Second-order bounds on the C4–C5 π bond order in 3,4-dimethylenethiophene

3,4-Dimethylenethiophene, C₆H₆S, is the planar ring S–CH–C(CH₂)–C(CH₂)–CH, numbered 1 to 5 in that order, with C6 on C3 and C7 on C4. The ring atoms lie on a circle in the yz plane, with z pointing from its centre to S1 and numbers increasing from +z towards +y, and outside bonds are radial (120° angles within substituents). Its bonds, and their symmetric copies, are S1–C2 = 1.67, C2–C3 = 1.45, C3–C4 = 1.51, C3–C6 = 1.36 and C–H = 1.09 Å. Ĥ is the Coulomb Hamiltonian of 8 π electrons (50 more are frozen) in 7 orbitals: π₁² π₂² π₃² π₄² of Hartree–Fock (RHF) in cc-pVDZ, and the 3 virtual π combinations closest to the STO-3G space. Its rounded integrals define a finite-basis problem, not the continuum one. Energies are in Eh, with totals counted from E(RHF) = −628.102 Eh. The Fock levels are π₁ −0.535 (33% on S1), π₂ −0.398 (34% on S1), π₃ −0.378 (19% each on C2 and C5), π₄ −0.224 (26% each on C2 and C5), π₅ 0.105 (26% on S1), π₆ 0.278 (17% each on C3 and C4) and π₇ 0.411 (32% each on C3 and C4). Percentages are uncertified weights of orbitals on atoms and, below, of vectors in excitations i → a of the RHF determinant (only the largest are listed).

ψ is the lowest of 254 ¹A₁ states (in C₂v), and A is the C4–C5 π bond order, ½(u†v + v†u) summed over spin, for their atomic p_x orbitals u and v, averaged over its C₂v images. Operators are projected on these states. Atomic orbitals are the valence STO-3G functions, projected on the active orbitals and Löwdin-orthogonalized. Enclose ⟨A⟩ in ψ with a width quadratic in the error of the trial states φ: configuration interaction truncated by excitation rank. A sharp floor under the second level may be used. Bounds are rounded outwards. Widths are taken from the printed bounds; other table entries, intermediate steps and diagnostics use unrounded values.

As exceptions, shares of the width and ratios quoted in the text come from the printed numbers. The bound s on the sine of φ's angle to ψ is rounded up.

The one-electron matrix of A has the rounded eigenvalues −0.25 (×2), 0 (×3), 0.25 (×2). Filling the unrounded ones from either end with 4 pairs gives A₋ = −1 ≤ A ≤ A₊ = 1. The second ¹A₁ level (36% π₄² → π₅²), rounded down, is β = 0.123. A verified Cholesky factorization of Ĥ − β plus a rank-one term proves that only ψ lies below it (this step needs the whole matrix, and is not timed below). Let E and a be the means in φ, r = (Ĥ − E)φ, σ = ‖r‖ and f = (A − a)φ. By Temple and Eckart, the sine of φ's angle to ψ is at most s = σ/√(σ² + (β − E)²).

For x ⊥ φ, subtracting [Ĥ, |x⟩⟨φ| − |φ⟩⟨x|] from A leaves ⟨A⟩ unchanged since ψ is an eigenstate (the hypervirial theorem). In φ, the mean becomes a′ = a − 2⟨r, x⟩ and the spread ρ = ‖f − Kx‖, where K is Ĥ − E projected off φ. Splitting ψ along and across φ then puts ⟨A⟩ between a′ ∓ 2sρ + s²(A∓ − a′ ∓ 2σ‖x‖), and solving Kx ≈ f removes the term linear in s.

CISDTQ has E = −0.0875 and σ = 0.01578, so s = 0.01578/√(0.01578² + 0.2105²) ≈ 0.0748. It has a = 0.4108, ‖f‖ = 0.3819 and ⟨r, f⟩ = −3.15×10⁻⁵. On f, K has mean 0.45492 and root mean square 0.51392, so the best multiple is x = (0.45492/0.51392²) f = 1.72 f, with ρ = 0.3819×√(1 − (0.45492/0.51392)²) ≈ 0.178. With x minimizing ρ among m vectors f, Kf, …:
m | ms | ρ | ‖x‖ | a′ | 2sρ | lower | upper
0 | – | 0.382 | 0 | 0.4108 | 0.0571 | 0.34 | 0.48
1 | 0.3 | 0.178 | 0.658 | 0.4109 | 0.0266 | 0.376 | 0.441
2 | 0.8 | 0.0983 | 0.918 | 0.4105 | 0.0147 | 0.387 | 0.429
4 | 1 | 0.0372 | 1.11 | 0.4107 | 0.00556 | 0.397 | 0.420
8 | 2 | 0.00506 | 1.17 | 0.4107 | 0.000756 | 0.401 | 0.415
16 | 3 | 5.21×10⁻⁵ | 1.17 | 0.4107 | 7.79×10⁻⁶ | 0.402 | 0.415

At m = 8 the bounds are 0.4107 − 0.000756 − 0.00559×(1.411 + 0.037) and 0.4107 + 0.000756 + 0.00559×(0.589 + 0.037). The two terms in ρ are then 11% of the width, against 82% at m = 0. The last x is 29% π₄ → π₇, 17% π₂ → π₅ and 14% π₁ → π₅, and its largest contributions to a′ − a are −6.2×10⁻⁵ (π₂² π₃² π₄² → π₅² π₆² π₇²), −4.8×10⁻⁵ (π₁ π₂ π₃² π₄² → π₅² π₆² π₇²) and −2.7×10⁻⁵ (π₂² π₃² π₄ → π₅² π₆² π₇).

Diagonalization gives 0.411, from which these errors are counted. Each row uses the first m within 15% of its best width, and the last column divides its width by 0.00927, the distance from RHF's 0.41995 to the uncertified true 0.41068 (A₋ or A₊ marks a bound no better than that):
φ | dimension | σ | s | error of a | of the last a′ | width at m = 0 | m used | lower | upper | relative width
RHF | 1 | 0.235 | 0.887 | 0.0093 | 0.021 | 2.0 | 0 | A₋ | A₊ | 220
CISD | 49 | 0.0896 | 0.403 | 0.00065 | 0.0017 | 0.95 | 8 | 0.14 | 0.55 | 44
CISDT | 131 | 0.0859 | 0.388 | 0.0030 | 0.0020 | 0.90 | 8 | 0.16 | 0.54 | 41
CISDTQ | 218 | 0.0158 | 0.0748 | 0.00013 | 3.0×10⁻⁵ | 0.14 | 8 | 0.401 | 0.415 | 1.5
CISDTQ5 | 248 | 0.0139 | 0.0659 | 0.00014 | 3.1×10⁻⁵ | 0.12 | 8 | 0.403 | 0.415 | 1.3

For RHF the commutator gains less than 15%. From CISD to CISDTQ5, s falls 6.1-fold, the plain width 7.9-fold and the corrected one 34-fold. The RHF value, 0.4199, is first excluded by CISDTQ, and CISDTQ5 proves that correlation in this space lowers ⟨A⟩ by 0.004 to 0.017. Of the uncertified shift, −0.00927, changes of occupation (chiefly π₃ −0.074, π₄ −0.183, π₅ +0.194, π₆ +0.081 and π₇ +0.047) supply −0.00896. The other −0.00031 is off-diagonal, A_pq times the density matrix, with its largest terms from π₁–π₅ (2×0.106×(−0.0371) ≈ −0.0079), π₂–π₅ (2×0.0790×0.0410 ≈ 0.0065) and π₁–π₂ (2×0.0625×(−0.0155) ≈ −0.0019).